H₄³⁺ as an irregular planar cluster, lowest π state: a lower bound from the local energy of a combination of Slater functions

An electron moves around these fixed nuclei, with positions (x, y, z) in bohr:
  1: charge 1 at (1.6, −4.8, 0)
  2: charge 1 at (5.1, 1.8, 0)
  3: charge 1 at (−5.9, −0.2, 0)
  4: charge 1 at (−0.8, 3.2, 0)
E is the lowest level that is odd in z. In atomic units, without the constant repulsion between the nuclei, H = −∇²/2 + V, where V is the sum over the nuclei of −(charge)/(distance from the nucleus). The lowest such state is χ = z times a positive function, as it has no nodes beyond those that its symmetry forces. Since ∇²χ = 0, ∇²(χf) = χΔf, where Δf = ∇²f + 2∇χ·∇f/χ.
A variational calculation with many Gaussians gives E ≈ −0.5590 (computed). The task is to prove a lower bound without a basis set.

Terms that are alike share a coefficient, and are written as sums:
  Σ is over all the nuclei
  Σ_A is over nucleus 1
  Σ_B is over nucleus 2
  Σ_C is over nucleus 3
  Σ_K is over the pair (2, 4), 6.1 apart
  Σ_L is over the pair (3, 4), 6.1 apart
  Σ_M is over the pair (1, 2), 7.5 apart
  Σ_N is over the pair (1, 4), 8.4 apart
  Σ_O is over the pair (1, 3), 8.8 apart
Inside a sum, a is the electron's distance from the first nucleus and b from the second. So |∇a| = 1 and Δa = 4/a, and c = ∇a·∇b is the cosine of the angle between the directions to the two nuclei. Also r² = x² + y² + z².

For a positive function P, which may have cusps but no kink across a surface, the local energy of φ = χP is
  W = Hφ/φ = V − ΔP/(2P).
For any state ψ of this symmetry, integration by parts gives ⟨ψ|H − W|ψ⟩ = ∫|∇ψ − ψ∇φ/φ|²/2 ≥ 0, so E ≥ inf W (Barta's inequality). If P is a linear combination of fixed functions, W ≥ a given bound is one linear constraint on the coefficients for each point, so the best bound comes from linear programs, and needs no integrals. Only a few constraints are active. Adding a multiple of f to P changes W at the rate ((V − W)f − Δf/2)/P. The sum of these rates, weighted by the active constraints' Lagrange multipliers, is the rate at which the best bound starts to change, so it gives the coefficient's sign. The exception is an f that outgrows P far away, as a negative coefficient would then make P negative. Limits are for ε → 0⁺. Where W diverges, the constraint is that its leading coefficient is not negative, and the rates are those of that coefficient. The rates use the printed coefficients. Multipliers and optimized values are only computed. The multipliers add up to 1, apart from those where W diverges, and negligible ones are left out. “Proved” means that P > 0 and W ≥ the bound were verified for all configurations by interval arithmetic on boxes, with 1/r as a coordinate far away, and with each pole bounded through its coefficient. Proved bounds are rounded down, and the gaps and their percentages come from the bounds and E as printed.

Far away, W tends to −k²/2 if P falls off as exp(−kr), so the bound can only approach E if k ≤ √(−2E) ≈ 1.06. Start with equal orbitals on all the nuclei, P = Σ(exp(−0.99a)). At a nucleus, W has a pole with coefficient 1.98/P minus the charge. For one nucleus of each kind:
  nucleus 1: P ≈ 1.001, coefficient 0.978
  nucleus 2: P ≈ 1.003, coefficient 0.974
  nucleus 3: P ≈ 1.002, coefficient 0.976
  nucleus 4: P ≈ 1.005, coefficient 0.970
No pole is negative, and E ≥ −0.87 is proved, which leaves a gap of 0.31 to the computed E. W is lowest at (1.2, −0.5, 0), 4.2 from nucleus 4, which is constraint (1).

Each new term comes from a scan of simple ones, with exponents and constants sized from the variational calculation. Every candidate in turn is added, with all the coefficients roughly optimized, and is set aside if that fails or makes them very large. One of the rest is picked by how close its bound comes to the computed E, with a penalty for a long formula. The other candidates shown are sampled afterwards, favouring those that gain, but leaving out any that beat it or nearly tie. Pairs of the candidates shown are tried too, though some may be skipped. A pair is kept only if it looks clearly better than those tried that include the term picked and have no tiny coefficient. The search also tries dropping a term that it added earlier. These tries are reported only when they are adopted.

Round 1. About 170 candidates are tried for a term βf, including these:
  f = Σ_C(a exp(−0.99a)), Δf = Σ_C((4/a − 5.94 + 0.9801a) exp(−0.99a)). It outgrows P far away, so β ≥ 0.
  f = exp(−0.99√(30 + r²)), Δf = (0.9801r²/(30 + r²) + 0.99r²/((30 + r²)√(30 + r²)) − 4.95/√(30 + r²)) exp(−0.99√(30 + r²)).
  f = Σ_M(exp(−0.792a − 0.198b)), Δf = Σ_M((−3.168/a − 0.792/b + 0.039204(17 + 8c)) exp(−0.792a − 0.198b)).
  f = Σ_N(a² exp(−0.99b)), Δf = Σ_N((10 − 3.96a²/b + 0.9801a² − 3.96ac) exp(−0.99b)). It outgrows P far away, so β ≥ 0.
  f = Σ_N(exp(−0.198a − 0.792b)), Δf = Σ_N((−0.792/a − 3.168/b + 0.039204(17 + 8c)) exp(−0.198a − 0.792b)).
  f = Σ_O(exp(−0.99b)/(10 + a)), Δf = Σ_O((−3.96/(b(10 + a)) + 0.9801/(10 + a) − 4/(a(10 + a)²) + 1.98c/(10 + a)² + 2/(10 + a)³) exp(−0.99b)).
  f = exp(−0.99√(10 + r²)), Δf = (0.9801r²/(10 + r²) + 0.99r²/((10 + r²)√(10 + r²)) − 4.95/√(10 + r²)) exp(−0.99√(10 + r²)).
With all the coefficients optimized again:
  f | rate at (1) | best β | bound
  Σ_C(a exp(−0.99a)) | −0.011 | no gain (meaning under about 1% of what is left to gain)
  exp(−0.99√(30 + r²)) | 0.041 | 110 | −0.72
  Σ_M(exp(−0.792a − 0.198b)) | 0.072 | 4.1 | −0.84
  Σ_N(a² exp(−0.99b)) | −4.7 | no gain
  Σ_N(exp(−0.198a − 0.792b)) | 0.12 | 21 | −0.75
  Σ_O(exp(−0.99b)/(10 + a)) | −0.00020 | no gain
  exp(−0.99√(10 + r²)) | 0.54 | 4.1 | −0.74
Keep exp(−0.99√(30 + r²)), so that P = Σ(exp(−0.99a)) + β exp(−0.99√(30 + r²)).
With β = 90, E ≥ −0.724 is proved, which leaves a gap of 0.17.
At the optimum, the active constraint is:
  (1) (−3.8, 2, 0), 3.0 from nucleus 3: multiplier 1

Round 2. About 170 candidates are tried for a term γf, including these:
  f = Σ_M((a − b) exp(−0.99a)), Δf = Σ_M((4/a − 3.96(a − b)/a − 4/b + 1.98(c − 1) + 0.9801(a − b)) exp(−0.99a)).
  f = Σ_L(exp(−0.99a − 0.495b)), Δf = Σ_L((−3.96/a − 1.98/b + 0.245025(5 + 4c)) exp(−0.99a − 0.495b)).
  f = Σ_O(b² exp(−0.99a)), Δf = Σ_O((10 − 3.96b²/a + 0.9801b² − 3.96bc) exp(−0.99a)). It outgrows P far away, so γ ≥ 0.
  f = z² exp(−1.5√(30 + r²)), Δf = (6 + 2.25r²z²/(30 + r²) + 1.5r²z²/((30 + r²)√(30 + r²)) − 13.5z²/√(30 + r²)) exp(−1.5√(30 + r²)).
  f = exp(−1.5√(30 + r²)), Δf = (2.25r²/(30 + r²) + 1.5r²/((30 + r²)√(30 + r²)) − 7.5/√(30 + r²)) exp(−1.5√(30 + r²)).
With all the coefficients optimized again:
  f | rate at (1) | best γ | bound
  Σ_M((a − b) exp(−0.99a)) | 0.00045 | no gain
  Σ_L(exp(−0.99a − 0.495b)) | 0.035 | 0.20 | −0.718
  Σ_O(b² exp(−0.99a)) | −0.0080 | no gain
  z² exp(−1.5√(30 + r²)) | −0.00048 | −190 | −0.679
  exp(−1.5√(30 + r²)) | −0.000012 | −1500 | −0.711
Keep z² exp(−1.5√(30 + r²)), so that P = Σ(exp(−0.99a)) + β exp(−0.99√(30 + r²)) + γz² exp(−1.5√(30 + r²)).
With γ = −200 and β = 220, E ≥ −0.681 is proved, which leaves a gap of 0.12.

Round 3. So far k = 0.99. Try other values in P = Σ(exp(−ka)) + β exp(−k√(30 + r²)) + γz² exp(−1.5√(30 + r²)), optimizing the coefficients for each:
  k = 0.76: −0.663
  k = 0.84: −0.664
  k = 0.91: −0.668
  k = 0.99: −0.679
  k = 1: −0.681
Keep k = 0.76, so that P = Σ(exp(−0.76a)) + β exp(−0.76√(30 + r²)) + γz² exp(−1.5√(30 + r²)).
With γ = −160 and β = 38, E ≥ −0.664 is proved, which leaves a gap of 0.11.
At the optimum, the active constraints are:
  (1) (−3.9, 1.6, 0), 2.7 from nucleus 3: multiplier 0.86
  (2) (0, 0.1, 3.6), 4.8 from nucleus 4: multiplier 0.14

Round 4. About 170 candidates are tried for a term δf, including these:
  f = Σ_N(exp(−0.76a − 0.38b)), Δf = Σ_N((−3.04/a − 1.52/b + 0.1444(5 + 4c)) exp(−0.76a − 0.38b)).
  f = Σ_A(a³ exp(−0.76a)), Δf = Σ_A((18a − 7.6a² + 0.5776a³) exp(−0.76a)). It outgrows P far away, so δ ≥ 0.
  f = Σ_L((a − b) exp(−0.76a)), Δf = Σ_L((4/a − 3.04(a − b)/a − 4/b + 1.52(c − 1) + 0.5776(a − b)) exp(−0.76a)).
  f = x² exp(−1.5√(30 + r²)), Δf = (2 + 2.25r²x²/(30 + r²) + 1.5r²x²/((30 + r²)√(30 + r²)) − 13.5x²/√(30 + r²)) exp(−1.5√(30 + r²)).
  f = Σ_N(ab exp(−0.75a − 0.75b)), Δf = Σ_N((4a/b + 4b/a − 1.5a(3 + c) − 1.5b(3 + c) + 2c + 1.125ab(1 + c)) exp(−0.75a − 0.75b)).
With all the coefficients optimized again:
  f | rates at (1), (2) | weighted sum | best δ | bound
  Σ_N(exp(−0.76a − 0.38b)) | −0.00028, 0.00047 | −0.00018 | no gain
  Σ_A(a³ exp(−0.76a)) | −0.46, 0.90 | −0.27 | no gain
  Σ_L((a − b) exp(−0.76a)) | 0.41, 0.0094 | 0.35 | 0.0032 | −0.662
  x² exp(−1.5√(30 + r²)) | 0.00027, −0.00027 | 0.00019 | 89 | −0.657
  Σ_N(ab exp(−0.75a − 0.75b)) | −0.0013, 0.0060 | −0.00028 | −4.7 | −0.662
Keep x² exp(−1.5√(30 + r²)), so that P = Σ(exp(−0.76a)) + β exp(−0.76√(30 + r²)) + γz² exp(−1.5√(30 + r²)) + δx² exp(−1.5√(30 + r²)).
With δ = 90, γ = −100 and β = 30, E ≥ −0.659 is proved, which leaves a gap of 0.10.

Round 5. About 170 candidates are tried for a term ηf, including these:
  f = Σ_M(a exp(−0.76b)), Δf = Σ_M((4/a − 3.04a/b + 0.5776a − 1.52c) exp(−0.76b)). It outgrows P far away, so η ≥ 0.
  f = x² exp(−1.5√(10 + r²)), Δf = (2 + 2.25r²x²/(10 + r²) + 1.5r²x²/((10 + r²)√(10 + r²)) − 13.5x²/√(10 + r²)) exp(−1.5√(10 + r²)).
  f = Σ_K(exp(−0.152a − 0.608b)), Δf = Σ_K((−0.608/a − 2.432/b + 0.023104(17 + 8c)) exp(−0.152a − 0.608b)).
  f = Σ_N(ab exp(−0.75a − 0.75b)).
  f = Σ_B(exp(−1.5a)), Δf = Σ_B((2.25 − 6/a) exp(−1.5a)).
With all the coefficients optimized again:
  f | best η | bound
  Σ_M(a exp(−0.76b)) | no gain
  x² exp(−1.5√(10 + r²)) | −6.3 | −0.655
  Σ_K(exp(−0.152a − 0.608b)) | 0.65 | −0.643
  Σ_N(ab exp(−0.75a − 0.75b)) | no gain
  Σ_B(exp(−1.5a)) | −0.20 | −0.655
Keep Σ_K(exp(−0.152a − 0.608b)), so that P = Σ(exp(−0.76a)) + β exp(−0.76√(30 + r²)) + γz² exp(−1.5√(30 + r²)) + δx² exp(−1.5√(30 + r²)) + η Σ_K(exp(−0.152a − 0.608b)).
With η = 0.7, δ = 160, γ = −60 and β = 25, E ≥ −0.646 is proved, which leaves a gap of 0.087.
At the optimum, the active constraints are:
  (1) (−4.15, 1.94, 0), 2.8 from nucleus 3: multiplier 0.64
  (2) (0, 0.5, 2.9), 4.0 from nucleus 4: multiplier 0.22
  (3) (−0.1, 1.6, 0), 1.7 from nucleus 4: multiplier 0.14

Round 6. About 170 candidates are tried for a term ζf, including these:
  f = Σ_L((a − b) exp(−0.76a)).
  f = Σ_L(exp(−0.76a − 0.38b)), Δf = Σ_L((−3.04/a − 1.52/b + 0.1444(5 + 4c)) exp(−0.76a − 0.38b)).
  f = Σ_L(exp(−0.76b)/(3 + a)), Δf = Σ_L((−3.04/(b(3 + a)) + 0.5776/(3 + a) − 4/(a(3 + a)²) + 1.52c/(3 + a)² + 2/(3 + a)³) exp(−0.76b)).
  f = Σ_O(a exp(−0.76b)), Δf = Σ_O((4/a − 3.04a/b + 0.5776a − 1.52c) exp(−0.76b)). It outgrows P far away, so ζ ≥ 0.
  f = Σ_L((b − a) exp(−0.76b)), Δf = Σ_L((−4/a + 4/b − 3.04(b − a)/b + 1.52(c − 1) + 0.5776(b − a)) exp(−0.76b)).
  f = Σ_A(a² exp(−0.76a)), Δf = Σ_A((10 − 6.08a + 0.5776a²) exp(−0.76a)). It outgrows P far away, so ζ ≥ 0.
  f = y exp(−0.76√(10 + r²))/(10 + r²), Δf = (−5.32y/((10 + r²)√(10 + r²)) − 14y/(10 + r²)² + 0.5776r²y/(10 + r²)² + 3.8r²y/((10 + r²)²√(10 + r²)) + 8r²y/(10 + r²)³) exp(−0.76√(10 + r²)).
With all the coefficients optimized again:
  f | rates at (1), (2), (3) | weighted sum | best ζ | bound
  Σ_L((a − b) exp(−0.76a)) | 0.39, 0.0067, −0.0076 | 0.25 | 0.083 | −0.635
  Σ_L(exp(−0.76a − 0.38b)) | 0.036, −0.00075, −0.0010 | 0.023 | 1.0 | −0.635
  Σ_L(exp(−0.76b)/(3 + a)) | 0.0038, −0.000094, 0.0063 | 0.0033 | 2.1 | −0.641
  Σ_O(a exp(−0.76b)) | 0.090, −0.027, −0.046 | 0.045 | no gain
  Σ_L((b − a) exp(−0.76b)) | 0.26, 0.039, −0.28 | 0.14 | 0.096 | −0.630
  Σ_A(a² exp(−0.76a)) | −0.056, −0.013, −0.15 | −0.060 | no gain
  y exp(−0.76√(10 + r²))/(10 + r²) | −0.000071, 0.0017, 0.0074 | 0.0014 | 2.3 | −0.641
Keep Σ_L((b − a) exp(−0.76b)), so that P = Σ(exp(−0.76a)) + β exp(−0.76√(30 + r²)) + γz² exp(−1.5√(30 + r²)) + δx² exp(−1.5√(30 + r²)) + η Σ_K(exp(−0.152a − 0.608b)) + ζ Σ_L((b − a) exp(−0.76b)).
With ζ = 0.1, η = 1.3, δ = 70, γ = −18.5 and β = 11.4, E ≥ −0.632 is proved, which leaves a gap of 0.073.

In all, P = Σ(exp(−0.76a)) + 11.4 exp(−0.76√(30 + r²)) − 18.5z² exp(−1.5√(30 + r²)) + 70x² exp(−1.5√(30 + r²)) + 1.3 Σ_K(exp(−0.152a − 0.608b)) + 0.1 Σ_L((b − a) exp(−0.76b))
gives E ≥ −0.632. The gap is 13% of the binding energy, −E.